Density-matrix bounds for CSN as C–S–N bends, (5e, 4o)

The model geometry is linear, with these bond lengths in Å: C–S 1.59; N–S 1.53. From there the angle C–S–N is set to θ = 90°, 105°, 120°, 135°, 150°, 165° and 180°. At each point H is the Coulomb Hamiltonian of 5 electrons in the 4 natural orbitals of a ²A′ CASSCF/cc-pVDZ solution, with 12 inner orbitals (11 a′, 1 a″) kept full. This finite model is defined by its integrals in double precision, and its lower bounds say nothing about the continuum.

Orbitals at 165° (Cs labels; main atomic weights):
1 (a″): π(C–S, N–S); S 3p 62%, N 2p 28%
2 (a″): mixed π; C 2p 46%, N 2p 45%
3 (a′): N 2p
4 (a″): π*(C–S, N–S); C 2p 41%, S 3p 33%

E(θ) is H's lowest doublet eigenvalue, in millihartree (mEh) from −489.544 hartree. The correlation energy will mean its depth below Φ, the high-spin determinant of these orbitals with most weight in that state. How do the lower bounds hold up along this path, and what do they prove about its shape?

Energy bounds are rounded outwards (lower ones down, upper ones up). The gaps and percentages that follow come from the printed numbers, and are rounded up where marked ≤.

⟨H⟩ is linear in the one- and two-electron density matrices (the moments), so its minimum under conditions that every state obeys is a lower bound, here certified in interval arithmetic. The minimizing moments are called the optimum. With annihilators a, occupations n = a†a and their total N, ⟨B†B⟩ ≥ 0 for any linear combination B of monomials aa (D), a†a† (Q) or a†a (G). For aaa (T1) or a†aa (T2), the three-electron terms cancel in ⟨B†B + BB†⟩ ≥ 0. With S_z = S = 1/2, the sum rules are ⟨X(N↑ − 3)⟩ = ⟨X(N↓ − 2)⟩ = ⟨XS₊⟩ = 0 for X = 1 or a†a.

Full CI gives the trial state Ψ (²A′), which is numerically exact, so the gaps below are the lower bounds' own slack.
θ | natural occupations | weight of Φ | correlation energy | E ≤
90° | 1.99 1.77 1.00 0.24 | 0.87 | 52.6 | −33.513
105° | 1.99 1.81 1.00 0.19 | 0.89 | 48.6 | −52.310
120° | 1.99 1.84 1.00 0.16 | 0.91 | 45.4 | −58.522
135° | 1.99 1.86 1.00 0.15 | 0.92 | 43.0 | −55.974
150° | 1.99 1.87 1.00 0.14 | 0.93 | 41.3 | −48.381
165° | 1.99 1.87 1.00 0.13 | 0.93 | 40.1 | −40.380
180° | 1.99 1.88 1.00 0.13 | 0.93 | 39.6 | −36.918

Lower bounds, with each gap as a share of the correlation energy:
θ | DQ | DQG | DQG+T1 | DQG+T1+T2
90° | −81.3 (91%) | −34.260 (1.4%) | −33.514 (≤ 0.0020%) | −33.514 (≤ 0.0020%)
105° | −91.2 (80%) | −52.339 (0.060%) | −52.311 (≤ 0.0021%) | −52.311 (≤ 0.0021%)
120° | −94.6 (79%) | −58.540 (0.040%) | −58.523 (≤ 0.0023%) | −58.523 (≤ 0.0023%)
135° | −91.7 (83%) | −56.005 (0.072%) | −55.975 (≤ 0.0024%) | −55.975 (≤ 0.0024%)
150° | −84.7 (88%) | −48.439 (0.14%) | −48.382 (≤ 0.0025%) | −48.382 (≤ 0.0025%)
165° | −77.2 (92%) | −40.469 (0.22%) | −40.381 (≤ 0.0025%) | −40.381 (≤ 0.0025%)
180° | −74.0 (94%) | −37.023 (0.27%) | −36.919 (≤ 0.0026%) | −36.919 (≤ 0.0026%)
mean seconds | 0.02 | 0.05 | 0.06 | 0.2

Next is the DQG optimum, uncertified. An eigenvalue is the least value of a condition's mean square over B with coefficients of norm 1 (– if above −10⁻⁵).
θ | DQG gap | largest difference from Ψ's occupations | T1 eigenvalue | T2 eigenvalue | gap closed by T1
90° | 0.747 | 0.13 | −0.0081 | −0.0097 | 99.9%
105° | 0.029 | 0.0042 | −0.0014 | −0.0014 | 97%
120° | 0.018 | 0.0022 | −0.00099 | −0.0010 | 94%
135° | 0.031 | 0.0032 | −0.0014 | −0.0015 | 97%
150° | 0.058 | 0.0049 | −0.0020 | −0.0022 | 98%
165° | 0.089 | 0.0065 | −0.0025 | −0.0027 | 99%
180° | 0.105 | 0.0072 | −0.0027 | −0.0029 | 99.0%

At 90°, where the DQG gap is largest in mEh, Ψ has the leading weights |2210⟩ 0.867, |2012⟩ 0.103, |2111⟩ 0.026 (digits are occupations of that point's natural orbitals, in order). The DQG optimum violates T1, for example on orbitals 1 [π(C–S, N–S)], 3 [N 2p] and 4 [π*(C–S, N–S)]. Take B₁ = a₃↓a₁↓a₁↑ and B₂ = a₄↓a₃↓a₁↑ (braces are anticommutators).
rounded mean of | Ψ | DQG
{B₁†, B₁} = n₁↑n₁↓n₃↓ + (1−n₁↑)(1−n₁↓)(1−n₃↓) = 1 − n₁↑ − n₁↓ − n₃↓ + n₁↑n₁↓ + n₁↑n₃↓ + n₁↓n₃↓ | 0.0203 | 0.1409
{B₂†, B₂} = n₁↑n₃↓n₄↓ + (1−n₁↑)(1−n₃↓)(1−n₄↓) | 0.0003 | −0.0003
{B₁†, B₂} = −[n₁↑n₃↓ − (1−n₁↑)(1−n₃↓)]a†₁↓a₄↓ = (1 − n₁↑ − n₃↓)a†₁↓a₄↓ | 0.0008 | 0.0184
The last column's −0.0003 for B₂ is already impossible, and the cross term makes it worse. For B = B₁ − 5B₂, ⟨B†B + BB†⟩ = 0.1409 − 25×0.0003 − 10×0.0184 = −0.0506, against 0.0198 in Ψ. Alone, this 2×2 block gives E ≥ −34.203, closing 7.6% of the gap.

At 165°, Ψ has the leading weights |2210⟩ 0.930, |2012⟩ 0.059, |2111⟩ 0.0078. The DQG optimum violates T1, for example on orbitals 1 [π(C–S, N–S)], 2 [mixed π] and 4 [π*(C–S, N–S)]. Take B₁ = a₂↓a₂↑a₁↓ and B₂ = a₄↓a₄↑a₁↓.
rounded mean of | Ψ | DQG
{B₁†, B₁} = n₁↓n₂↑n₂↓ + (1−n₁↓)(1−n₂↑)(1−n₂↓) = 1 − n₁↓ − n₂↑ − n₂↓ + n₁↓n₂↑ + n₁↓n₂↓ + n₂↑n₂↓ | 0.9302 | 0.9261
{B₂†, B₂} = n₁↓n₄↑n₄↓ + (1−n₁↓)(1−n₄↑)(1−n₄↓) | 0.0586 | 0.0566
{B₁†, B₂} = [n₁↓ + (1−n₁↓)]a†₂↑a†₂↓a₄↓a₄↑ = a†₂↑a†₂↓a₄↓a₄↑ | −0.2334 | −0.2313
In the last column the cross term's size exceeds the Cauchy–Schwarz limit √(0.9261×0.0566) = 0.2289. For B = B₁ + 4B₂, ⟨B†B + BB†⟩ = 0.9261 + 16×0.0566 − 8×0.2313 = −0.0187, against 0.0006 in Ψ. Alone, this 2×2 block gives E ≥ −40.409, closing 67% of the gap.

At 180°, Ψ has the leading weights |2210⟩ 0.932, |2012⟩ 0.058, |2111⟩ 0.0070. The DQG optimum violates T1, for example on orbitals 1 [π(C–S, N–S)], 2 [mixed π] and 4 [π*(C–S, N–S)]. Take B₁ = a₂↓a₂↑a₁↓ and B₂ = a₄↓a₄↑a₁↓.
rounded mean of | Ψ | DQG
{B₁†, B₁} = n₁↓n₂↑n₂↓ + (1−n₁↓)(1−n₂↑)(1−n₂↓) = 1 − n₁↓ − n₂↑ − n₂↓ + n₁↓n₂↑ + n₁↓n₂↓ + n₂↑n₂↓ | 0.9317 | 0.9269
{B₂†, B₂} = n₁↓n₄↑n₄↓ + (1−n₁↓)(1−n₄↑)(1−n₄↓) | 0.0579 | 0.0558
{B₁†, B₂} = [n₁↓ + (1−n₁↓)]a†₂↑a†₂↓a₄↓a₄↑ = a†₂↑a†₂↓a₄↓a₄↑ | −0.2321 | −0.2299
In the last column the cross term's size exceeds the Cauchy–Schwarz limit √(0.9269×0.0558) = 0.2274. For B = B₁ + 4B₂, ⟨B†B + BB†⟩ = 0.9269 + 16×0.0558 − 8×0.2299 = −0.0195, against 0.0013 in Ψ. Alone, this 2×2 block gives E ≥ −36.956, closing 64% of the gap.

One point's lower bound and another's upper bound enclose E(180°) − E(120°), which the trial energies put at 21.604.
conditions | at least | at most | width over that
DQG | −37.023 − (−58.522) = 21.499 | −36.918 − (−58.540) = 21.622 | 0.57%
DQG+T1 | −36.919 − (−58.522) = 21.603 | −36.918 − (−58.523) = 21.605 | 0.0093%
DQG+T1+T2 | −36.919 − (−58.522) = 21.603 | −36.918 − (−58.523) = 21.605 | 0.0093%
DQG proves that 120° is the lowest of these points in this orbital space, whereas DQ cannot rule out 90°, 105°, 135°, 150°, 165° or 180°. That order need not hold for the real molecule.